Seven quantum particles joined as a network of 10 bonds: bounds from springs

Seven distinguishable particles of mass 1 move in the two-dimensional continuum at zero total momentum. They are bonded along 12, 14, 16, 17, 23, 25, 34, 36, 45, 56, and H = Σpᵢ²/2mᵢ + Σ_bonds v(r), with ħ = 1. Bound the ground-state energy E for v = −1/r and v = r.

Bounds are rounded outwards (lower ones down, upper ones up), and the constants in their formulas in the safe direction. Percentages come from the printed numbers.

If the kinetic energy is at least Σap², with each p conjugate to its bond, then E is at least the sum of the lowest levels e(a) of ap² + v. The naive split divides each particle's 1/2m equally among its bonds. Any springs kr²/2 on the bonds give a split that wastes nothing: if their ground state has ⟨r²⟩ = D on a bond, then a = kD²/2 and p = Σₗ⟨rₗ·r⟩pₗ/⟨r²⟩ (optimized Hall–Post). In the tables D, a and e are rounded down in turn, and sums count each bond of a row. For k = 1 the normal modes' z = ω² solve (z − 3)³(z³ − 11z² + 33z − 21) = 0, and are 0.867, 3, 3, 3, 3.86, 6.27, so Σω = ΣD ≈ 10.60.
bonds | naive a | D | a
12, 14, 16 | 1/8 + 1/6 = 7/24 | 1.01514 | 0.51525
17 | 1/8 + 1/2 = 5/8 | 1.30234 | 0.84804
23, 25, 34, 36, 45, 56 | 1/6 + 1/6 = 1/3 | 1.04148 | 0.54234

For v = −1/r, scaling gives e(a) = −1/a. The best springs obey k ∝ 1/D^(3/2), solved by iteration (0.06 s) and rounded.
bond | naive e | e at k = 1 | tuned k | D | a | e
12 (×3) | −3.429 | −1.9409 | 1 | 1.0331 | 0.5336 | −1.8741
17 | −1.600 | −1.1792 | 0.33 | 2.1691 | 0.7763 | −1.2882
23 (×6) | −3.000 | −1.8439 | 0.97 | 1.0556 | 0.5404 | −1.8505
Summing over bonds gives E ≥ −29.887 (naive), −18.0653 (k = 1) and −18.0135 (tuned k). Parabolas α + 0.818 kr²/2 that touch v lie above it, so envelope theory gives Σα + Σω ≤ −13.509 + 9.959 × √0.818, and E ≤ −4.501. A Gaussian with variances sD has ⟨H⟩ ≤ 2.4898/s − 11.869/√s, so E ≤ −14.145 at s = 0.176. Write it as exp(−ρ²/4s). Any function of this hyperradius ρ sees at most −0.82994∇² − 38.481/ρ in 12 dimensions, the operator that reproduces those terms, so E ≤ −14.745.
Thus −18.0135 ≤ E ≤ −14.745. Relative to the best upper bound, the three splits fall short by 103%, 23% and 22%, and the envelope misses by 69%. Tuning the springs closes 2% of the gap left at k = 1.

For v = r, scaling gives e(a) ≥ 1.73721 a^(1/3). The best springs obey k ∝ 1/√D, solved by iteration (0.06 s) and rounded.
bond | naive e | e at k = 1 | tuned k | D | a | e
12 (×3) | 1.152 | 1.39270 | 1 | 1.01899 | 0.51917 | 1.39622
17 | 1.485 | 1.64433 | 0.85 | 1.40386 | 0.83759 | 1.63755
23 (×6) | 1.204 | 1.41669 | 0.99 | 1.04608 | 0.54167 | 1.41611
Summing over bonds gives E ≥ 12.165 (naive), 14.32257 (k = 1) and 14.32287 (tuned k). Parabolas α + 0.985 kr²/2 that touch v lie above it, so envelope theory gives Σα + Σω ≤ 5.197 + 10.465 × √0.985, and E ≤ 15.584. A Gaussian with variances sD has ⟨H⟩ ≤ 2.6161/s + 12.972 √s, so E ≤ 14.377 at s = 0.546. Functions of its hyperradius see at most −0.87204∇² + 3.8235 ρ in 12 dimensions, so E ≤ 14.364.
Thus 14.32287 ≤ E ≤ 14.364. Relative to the best upper bound, the three splits fall short by 15%, 0.29% and 0.29%, and the envelope misses by 8.5%. Tuning the springs closes under 1% of the gap left at k = 1.